A few dressed operators in place of all of T1 and T2: one C–C σ and one π bond and one lone pair of lithium acetylide with its C2–C3–H angle at 85°

Lithium acetylide (C₂HLi, SMILES [Li]C#C, with its heavy atoms numbered from the left), with its C2–C3–H angle set to 85°. Bond lengths in Å: C2–C3 1.21. We keep 6 electrons in 5 localized RHF/cc-pVDZ orbitals, and freeze the other 10. Filled in the mean field: 1 = σ(C2–C3), 2 = sp(C3), 3 = π(C2–C3). Empty: 4 = π*(C2–C3), 5 = σ*(C2–C3).

H = Σ h_pq E_pq + ½ Σ (pq|rs)(E_pq E_rs − δ_qr E_ps), where E_pq = a_p†a_q + b_p†b_q, and a and b annihilate up and down electrons. Our bounds are for this finite model, defined by these rounded integrals, with h_pq = h_qp, (pq|rs) = (qp|rs) = (rs|pq) and all others zero. All energies are in millihartree.
h11 = −3520, h22 = −2529, h33 = −2512, h44 = −2315, h55 = −1934, h12 = 58, h15 = 100, h25 = 101, h34 = 138
(11|11) = 773, (11|22) = 449, (11|33) = 524, (11|44) = 533, (11|55) = 689, (22|22) = 553, (22|33) = 378, (22|44) = 454, (22|55) = 470, (33|33) = 459, (33|44) = 467, (33|55) = 504, (44|44) = 522, (44|55) = 541, (55|55) = 675
(12|12) = 33, (13|13) = 74, (14|14) = 28, (15|15) = 124, (23|23) = 20, (24|24) = 48, (25|25) = 38, (34|34) = 123, (35|35) = 28, (45|45) = 44
(11|12) = −48, (11|15) = 3, (11|25) = −51, (11|34) = 2, (22|12) = 9, (22|15) = −60, (22|25) = 33, (22|34) = −94, (33|12) = −26, (33|15) = 16, (33|25) = −34, (33|34) = 21, (44|12) = −15, (44|15) = −14, (44|25) = −19, (44|34) = −20, (55|12) = −45, (55|15) = −3, (55|25) = −36, (55|34) = −3
(12|15) = −26, (12|25) = 8, (12|34) = −24, (13|23) = 6, (13|24) = −30, (13|35) = 7, (13|45) = 51, (14|23) = −14, (14|24) = 13, (14|35) = 26, (14|45) = −4, (15|25) = −29, (15|34) = 92, (23|24) = −24, (23|35) = −11, (23|45) = 4, (24|35) = 5, (24|45) = −22, (25|34) = −30, (35|45) = 1

Can we bound the energy E of the lowest singlet to within 0.05 with a few well-chosen sums of cubic operators? The variational 2-RDM (two-electron reduced density matrix) lower bound, or bootstrap, is a semidefinite program. Its unknowns are the one- and two-body moments (expectation values), and it minimizes ⟨H⟩ under conditions that the true state meets. The moments that it finds, the minimizer, need not be those of any state. They can be taken real, and averaged over spin rotations and the changes of orbitals' signs that leave H unchanged. We start with the sum rules ⟨N⟩ = 6, ⟨E_pq N⟩ = 6⟨E_pq⟩ and ⟨S²⟩ = 0, and with ⟨O†O⟩ ≥ 0 for every O that removes two electrons (the P condition), adds two (Q) or moves one (G). The three-index conditions T1 and T2 are large, so we impose them only on a few chosen operators, such as eigenvectors of their matrices at the current minimizer. Each can give a separate inequality, or a row of a small matrix, which covers their combinations too. At each step we try further conditions, shortlist them by their results, and from that list keep the cheapest that meets the target, or else the cheapest that gains at least three quarters as much as the best.

For orbital 1, say, α1 = a1†a1, β1 = b1†b1, α1′ = 1 − α1, n1 = E11, m1 = 2 − n1, S1 is its spin, and z1 projects on zero occupation. A configuration lists the number of electrons in each orbital. The upper bound comes from a trial state, here the lowest singlet eigenvector, at −10225.393. Its main configurations, with their weights rounded down, are 22200 97.2%, 22020 1.7%, 12111 0.46%, 20220 0.21%, 02202 0.13%, 21111 0.10%. Numbers are computed in floating point unless they are called proved. Proved bounds are rounded outwards. Unproved energies and gains can be off by 1 in their last digit, as we round them so that they add up. Working uses the printed numbers, an expectation value given without working uses the unrounded moments, and a 0 may be a small number rounded.

Step 1. P, Q and G give −10226.355, which leaves a gap of 0.962. We show a few of the moments, rounded, in units of 10⁻⁴. We mostly pick ones that differ a lot from the trial state's, or that a test below depends on.
moment | meaning | trial state | minimizer
m3 | holes in π(C2–C3) | 406 | 430
m1n5 | holes in σ(C2–C3) times electrons in σ*(C2–C3) | 108 | 126
m2n5 | holes in sp(C3) times electrons in σ*(C2–C3) | 24 | 50
m3n4 | holes in π(C2–C3) times electrons in π*(C2–C3) | 748 | 807
n4n5 | electrons in π*(C2–C3) times electrons in σ*(C2–C3) | 62 | 102
E43² | a pair from π(C2–C3) to π*(C2–C3) | −2588 | −2669
E51² | a pair from σ(C2–C3) to σ*(C2–C3) | −744 | −818
Against the trial state, the minimizer changes the terms of H that move no electrons by +1.69. Among the others, it saves most on moving a pair from π(C2–C3) to π*(C2–C3) (−1.00), then a pair from σ(C2–C3) to σ*(C2–C3) (−0.92), then a pair from sp(C3) to σ*(C2–C3) (−0.47).

Erdahl's T1 condition is ⟨O†O + OO†⟩ ≥ 0 for any sum O of products of three annihilators. The three-body terms cancel. T2 is like T1, but for products of a creator followed by two annihilators.
We count one eigenvector for each spin multiplet, and mark the quartets with a star. T1's lowest eigenvalues are −14, −9.5, −9.1, −6.6, −5.1, −4.8. T2's lowest eigenvalues are −20, −19, −17, −16, −15, −14. The lowest eigenvector of T2 begins 0.44 a5†b4a4 − 0.42 a1†a4b3 + 0.30 a1†b4a3 + 0.26 a3†a4b1 + 0.20 b3†b4b1. These terms carry 57% of its weight, and on their own give ⟨O†O + OO†⟩ = 45, so the small terms are what makes it negative.

To find the numbered tests, we scan thousands of simple three-index inequalities at the minimizer, and pick a few that it breaks, favouring short ones with a large estimated gain.

(1) This tests the amplitude for moving an electron from σ(C2–C3) to sp(C3) with the T1 operators u = a1b1a5, v = a1a2b5 and w = a2b2a5, writing (u,v) for ⟨u†v + vu†⟩.
(u,u) = ⟨α1β1α5 + α1′β1′α5′⟩ = ⟨α5 + α1′β1′ − α1′α5 − β1′α5⟩ = 52 + 18 − 39 − 24 = 7
(v,v) = ⟨α1α2β5 + α1′α2′β5′⟩ = ⟨β5 + α1′α2′ − α1′β5 − α2′β5⟩ = 52 + 5 − 24 − 11 = 22
(w,w) = ⟨α2β2α5 + α2′β2′α5′⟩ = ⟨α5 + α2′β2′ − α2′α5 − β2′α5⟩ = 52 + 26 − 14 − 11 = 53
(u,v) = ⟨−a2†b5†b1a5⟩ = 11
(u,w) = ⟨a2†b2†b1a1⟩ = 12
(v,w) = ⟨a5†b2†b5a1⟩ = −11
For O = 3u − 2v − w, (O,O) = 9(7) + 4(22) + 53 − 12(11) − 6(12) + 4(−11) = −44, which is impossible. The trial state gives 31.

T2′ extends T2 by letting each of its two squares add its own single annihilators, on any of the same orbitals, to O. Three sets in braces give the orbitals for each of O's three factors. Eigenvectors halfway to the trial state are taken at the mean of its moments and the minimizer's. Hastings's perturbative operators are [T, a_p] for empty p and [T†, a_p] for filled p, where T = ½ Σ (pi|qj) E_pi E_qj/(ε_i + ε_j − ε_p − ε_q), over filled i, j and empty p, q, has the double excitations of first-order perturbation theory, and ε is the diagonal of the Fock matrix.
A condition's cost is its number of Lagrange multipliers: one for an equation or inequality, and r(r + 1)/2 for each spin block with r rows, which makes 1000 for P, Q and G. Its gain is the rise in the bound when we add it and solve again.
To search for good orbitals for a type of condition, we estimate the gains of many choices, solve with up to three of the most promising, and list the best. Other candidates may just take the orbitals of a numbered test. In all we solve with 14 conditions, and list 12.
condition | cost | gain
lowest T1 eigenvector | 1 | 0.080
lowest T2 eigenvector | 1 | 0.170
4 lowest T1 eigenvectors as separate inequalities | 4 | 0.213
4 lowest T2 eigenvectors as separate inequalities | 4 | 0.190
(1) with any coefficients | 6 | 0.047
4 lowest T1 eigenvectors as one matrix | 10 | 0.245
4 lowest T1 eigenvectors halfway to the trial state as one matrix | 10 | 0.280
4 lowest T2 eigenvectors as one matrix | 10 | 0.223
8 lowest T2 eigenvectors as one matrix | 29 | 0.235
T2 on {1,2}†{4}{1,2} | 46 | 0.060
T2′ on the commutators [H, a_p] | 120 | 0.000
T2′ on the perturbative operators | 120 | 0.023
We keep the 4 lowest T1 eigenvectors as separate inequalities, and the gap falls to 0.749.

Step 2.
moment | meaning | trial state | minimizer
m3 | holes in π(C2–C3) | 406 | 426
m3n4 | holes in π(C2–C3) times electrons in π*(C2–C3) | 748 | 792
S2·S4 | spin correlation of sp(C3) and π*(C2–C3) | −1 | −2
E43² | a pair from π(C2–C3) to π*(C2–C3) | −2588 | −2667
E41E24 | electrons from σ(C2–C3) to π*(C2–C3) and from π*(C2–C3) to sp(C3) | 4 | 7

T1's lowest eigenvalues are −5.1, −3.6, −3.4, −2.8, −2.2, −2.0. T2's lowest eigenvalues are −7.9, −7.5, −6.9, −6.0, −5.9, −5.8*. The lowest eigenvector of T2 begins 0.47 a4†b4a1 − 0.31 a4†a4b1 − 0.29 a1†b1a1 + 0.26 a3†a4b1 + 0.24 b3†b4b1. These terms carry 53% of its weight, and on their own give ⟨O†O + OO†⟩ = 822.

(2) This tests the amplitude for moving an electron from σ(C2–C3) to sp(C3) with the T2 operators u = b2†a2a4, v = b1†a2a4 and w = b2†a1a4.
(u,u) = ⟨α2β2′α4 + α2′β2α4′⟩ = ⟨α2′ − α2′β2′ − α2′α4 + β2′α4⟩ = 30 − 24 − 26 + 24 = 4
(v,v) = ⟨β1′α2α4 + β1α2′α4′⟩ = ⟨α2′ − β1′α2′ + β1′α4 − α2′α4⟩ = 30 − 3 + 19 − 26 = 20
(w,w) = ⟨α1β2′α4 + α1′β2α4′⟩ = ⟨α1′ − α1′β2′ − α1′α4 + β2′α4⟩ = 41 − 3 − 10 + 24 = 52
(u,v) = ⟨b2†b1α2′ − b2†b1α4⟩ = −1 − 3 = −4
(u,w) = ⟨−a2†a1 + a2†a1β2′ + a2†a1α4⟩ = −11 + (−1) + 0 = −12
(v,w) = ⟨−a2†b2†b1a1⟩ = −11
For O = 3u + v + w, (O,O) = 9(4) + 20 + 52 + 6(−4) + 6(−12) + 2(−11) = −10, which is impossible. The trial state gives 10.7. Mixing in 10/20.7 ≈ 48% of the trial state would repair it, so alone it can close at most that much of the gap.

condition | cost | gain
lowest T2 eigenvector | 1 | 0.076
(2) alone | 1 | 0.021
4 lowest T1 eigenvectors as separate inequalities | 4 | 0.121
4 lowest T2 eigenvectors as separate inequalities | 4 | 0.108
4 lowest T1 eigenvectors as one matrix | 10 | 0.144
4 lowest T2 eigenvectors as one matrix | 10 | 0.113
4 lowest T2 eigenvectors halfway to the trial state as one matrix | 10 | 0.127
T2 on {3}†{5}{1,2} | 13 | 0.007
8 lowest T1 eigenvectors as one matrix | 36 | 0.210
4 lowest T1 eigenvectors in one matrix with those kept | 36 | 0.198
We keep the 8 lowest T1 eigenvectors as one matrix, and the gap falls to 0.539.

Step 3. The unit is now 10⁻⁵.
moment | meaning | trial state | minimizer
m3 | holes in π(C2–C3) | 4055 | 4167
z1 | σ(C2–C3) empty | 153 | 167
z3 | π(C2–C3) empty | 1734 | 1799
m1m2 | holes in σ(C2–C3) times holes in sp(C3) | 35 | 95
E51² | a pair from σ(C2–C3) to σ*(C2–C3) | −7440 | −7924

T1's lowest eigenvalues are −25, −22, −17, −13, −11, −5.2. T2's lowest eigenvalues are −53, −48, −48, −39, −36, −34. The lowest eigenvector of T2 begins 0.42 a3†a4b1 − 0.26 a4†b5a3 − 0.24 b2†b5b1 − 0.23 a3†b4a1 + 0.22 a4†a5b4. These terms carry 40% of its weight, and on their own give ⟨O†O + OO†⟩ = 606.

(3) This tests the amplitude for moving an electron from σ(C2–C3) to sp(C3) with the T2 operators u = b1†a1a5, v = b3†a3a5 and w = b1†a2a5.
(u,u) = ⟨α1β1′α5 + α1′β1α5′⟩ = ⟨α1′ − α1′β1′ − α1′α5 + β1′α5⟩ = 406 − 167 − 377 + 200 = 62
(v,v) = ⟨α3β3′α5 + α3′β3α5′⟩ = ⟨α3′ − α3′β3′ − α3′α5 + β3′α5⟩ = 2084 − 1799 − 132 + 203 = 356
(w,w) = ⟨β1′α2α5 + β1α2′α5′⟩ = ⟨α2′ − β1′α2′ + β1′α5 − α2′α5⟩ = 311 − 28 + 200 − 101 = 382
(u,v) = ⟨−a1†b3†b1a3⟩ = −138
(u,w) = ⟨−a2†a1 + a2†a1β1′ + a2†a1α5⟩ = −117 + 36 + 160 = 79
(v,w) = ⟨−a2†b3†b1a3⟩ = 16
For O = 5u + 2v − w, (O,O) = 25(62) + 4(356) + 382 + 20(−138) − 10(79) − 4(16) = −258, which is impossible. The trial state gives 213. So alone it can close at most 258/471 ≈ 55% of the gap.

condition | cost | gain
(3) alone | 1 | 0.017
4 lowest T1 eigenvectors as separate inequalities | 4 | 0.085
4 lowest T2 eigenvectors as separate inequalities | 4 | 0.104
8 lowest T1 eigenvectors as separate inequalities | 8 | 0.092
4 lowest T1 eigenvectors as one matrix | 10 | 0.093
4 lowest T2 eigenvectors as one matrix | 10 | 0.108
4 lowest T2 eigenvectors halfway to the trial state as one matrix | 10 | 0.116
8 lowest T2 eigenvectors as one matrix | 29 | 0.151
T2′ on the perturbative operators | 120 | 0.003
4 lowest T1 eigenvectors in one matrix with those kept | 136 | 0.159
We keep the 8 lowest T2 eigenvectors as one matrix, and the gap falls to 0.388.

Step 4.
moment | meaning | trial state | minimizer
m2 | holes in sp(C3) | 610 | 637
z3 | π(C2–C3) empty | 1734 | 1751
m2n4 | holes in sp(C3) times electrons in π*(C2–C3) | 991 | 1053
S3·S4 | spin correlation of π(C2–C3) and π*(C2–C3) | −351 | −353
E51² | a pair from σ(C2–C3) to σ*(C2–C3) | −7440 | −7731
Against the trial state, the minimizer changes the terms of H that move no electrons by +0.57. Among the others, it saves most on moving a pair from σ(C2–C3) to σ*(C2–C3) (−0.36), then two electrons from σ(C2–C3) and π(C2–C3) to π*(C2–C3) and σ*(C2–C3) (−0.29), then a pair from π(C2–C3) to π*(C2–C3) (−0.18).

T1's lowest eigenvalues are −17, −13, −8.0, −7.4, −5.7, −4.1. T2's lowest eigenvalues are −39, −38, −31, −28, −25, −24. The lowest eigenvector of T2 begins 0.44 a3†a4b3 + 0.42 b4†b4b3 + 0.29 a3†b3a3 + 0.27 a4†a4b3 + 0.25 b3†b4b3. These terms carry 59% of its weight, and on their own give ⟨O†O + OO†⟩ = 15661.

(4) This tests the amplitude for moving two electrons from π(C2–C3) and π*(C2–C3) to σ(C2–C3) and σ*(C2–C3) with the T2 operators u = b3†a3a4, v = b1†a1a4 and w = b3†a1a5.
(u,u) = ⟨α3β3′α4 + α3′β3α4′⟩ = ⟨α3′ − α3′β3′ − α3′α4 + β3′α4⟩ = 2039 − 1751 − 2002 + 1767 = 53
(v,v) = ⟨α1β1′α4 + α1′β1α4′⟩ = ⟨α1′ − α1′β1′ − α1′α4 + β1′α4⟩ = 410 − 159 − 102 + 180 = 329
(w,w) = ⟨α1β3′α5 + α1′β3α5′⟩ = ⟨α1′ − α1′β3′ − α1′α5 + β3′α5⟩ = 410 − 195 − 374 + 206 = 47
(u,v) = ⟨−a1†b3†b1a3⟩ = −135
(u,w) = ⟨a1†a5†a4a3⟩ = −36
(v,w) = ⟨−a5†b1†b3a4⟩ = 71
For O = 11u + 4v + 2w, (O,O) = 121(53) + 16(329) + 4(47) + 88(−135) + 44(−36) + 16(71) = −463, which is impossible. The trial state gives 328.

condition | cost | gain
4 lowest T1 eigenvectors as separate inequalities | 4 | 0.047
4 lowest T2 eigenvectors as separate inequalities | 4 | 0.073
(4) with any coefficients | 6 | 0.005
4 lowest T1 eigenvectors as one matrix | 10 | 0.047
4 lowest T1 eigenvectors halfway to the trial state as one matrix | 10 | 0.047
4 lowest T2 eigenvectors as one matrix | 10 | 0.075
4 lowest T2 eigenvectors halfway to the trial state as one matrix | 10 | 0.083
4 lowest T2 eigenvectors in one matrix with those kept | 67 | 0.104
4 lowest T1 eigenvectors in one matrix with those kept | 136 | 0.064
We keep the 4 lowest T2 eigenvectors halfway to the trial state as one matrix, and the gap falls to 0.305.

Step 5. The unit is now 10⁻⁴.
moment | meaning | trial state | minimizer
n5 | electrons in σ*(C2–C3) | 97 | 100
S2·S5 | spin correlation of sp(C3) and σ*(C2–C3) | −8 | −9
S3·S4 | spin correlation of π(C2–C3) and π*(C2–C3) | −35 | −37
E51E43 | electrons from σ(C2–C3) to σ*(C2–C3) and from π(C2–C3) to π*(C2–C3) | −1218 | −1233
E52E43 | electrons from sp(C3) to σ*(C2–C3) and from π(C2–C3) to π*(C2–C3) | 643 | 683

T1's lowest eigenvalues are −1.4, −1.2, −0.8, −0.7, −0.6, −0.3. T2's lowest eigenvalues are −2.3, −2.1, −2.0, −1.9, −1.8, −1.8. The lowest eigenvector of T2 begins 0.38 a3†a5b1 − 0.34 a3†b3a3 + 0.30 a5†b5a3 + 0.27 b3†b5b1 − 0.25 a5†a5b3. These terms carry 49% of its weight, and on their own give ⟨O†O + OO†⟩ = 1130.

condition | cost | gain
lowest T2 eigenvector | 1 | 0.029
4 lowest T1 eigenvectors as separate inequalities | 4 | 0.029
4 lowest T2 eigenvectors as separate inequalities | 4 | 0.039
4 lowest T1 eigenvectors as one matrix | 10 | 0.030
4 lowest T2 eigenvectors as one matrix | 10 | 0.043
7 lowest T1 eigenvectors as one matrix | 28 | 0.040
4 lowest T2 eigenvectors in one matrix with those kept | 121 | 0.078
4 lowest T1 eigenvectors in one matrix with those kept | 136 | 0.046
We keep the 4 lowest T2 eigenvectors in one matrix with those kept, and the gap falls to 0.227.

Step 6. The unit is now 10⁻⁵.
moment | meaning | trial state | minimizer
m3 | holes in π(C2–C3) | 4055 | 3999
S1·S5 | spin correlation of σ(C2–C3) and σ*(C2–C3) | −262 | −274
S4·S5 | spin correlation of π*(C2–C3) and σ*(C2–C3) | −192 | −181
E51² | a pair from σ(C2–C3) to σ*(C2–C3) | −7440 | −7591
E41E53 | electrons from σ(C2–C3) to π*(C2–C3) and from π(C2–C3) to σ*(C2–C3) | 966 | 1313

T1's lowest eigenvalues are −7.7, −6.2, −4.1, −3.1, −0.9, −0.5. T2's lowest eigenvalues are −17, −15, −14, −13, −12, −12. The lowest eigenvector of T2 begins 0.32 b4†b5b3 + 0.30 a4†b5a3 + 0.29 b5†b5b1 − 0.27 a1†a4b3 + 0.25 a1†b1a1. These terms carry 41% of its weight, and on their own give ⟨O†O + OO†⟩ = 6884.

condition | cost | gain
4 lowest T1 eigenvectors as separate inequalities | 4 | 0.014
4 lowest T2 eigenvectors as separate inequalities | 4 | 0.024
6 lowest T1 eigenvectors as separate inequalities | 6 | 0.014
4 lowest T1 eigenvectors as one matrix | 10 | 0.016
4 lowest T2 eigenvectors as one matrix | 10 | 0.026
4 lowest T2 eigenvectors halfway to the trial state as one matrix | 10 | 0.030
4 lowest T1 eigenvectors in one matrix with those kept | 136 | 0.024
4 lowest T2 eigenvectors in one matrix with those kept | 191 | 0.052
We keep the 4 lowest T2 eigenvectors in one matrix with those kept, and the gap falls to 0.175.

We stop here, at our limit of six steps.

These six additions cost 391, and fall short of the target. Leaving out each addition in turn would lose 0.000, 0.007, 0.000, 0.000, 0.000 and 0.052. For comparison, P, Q and G would leave 0.295 with all of T1 at a cost of 875, or 0.006 with all of T2′ at a cost of 10455.

For the conditions that we kept, the Lagrange multipliers write H as a constant plus terms with nonnegative expectation values (a sum-of-squares certificate, too long to print). Rounding them and the trial state, checking in exact arithmetic and rounding the result outwards proves −10225.569 ≤ E ≤ −10225.392.
Evaluating the certificate in the trial state shows where the remaining gap is, rounded so as to add up: 0.009 in P, 0.028 in Q, 0.064 in G, 0.001 in step 1's addition, 0.014 in step 2's addition, 0.009 in step 5's addition and 0.050 in step 6's addition. The other conditions have under 0.001 each.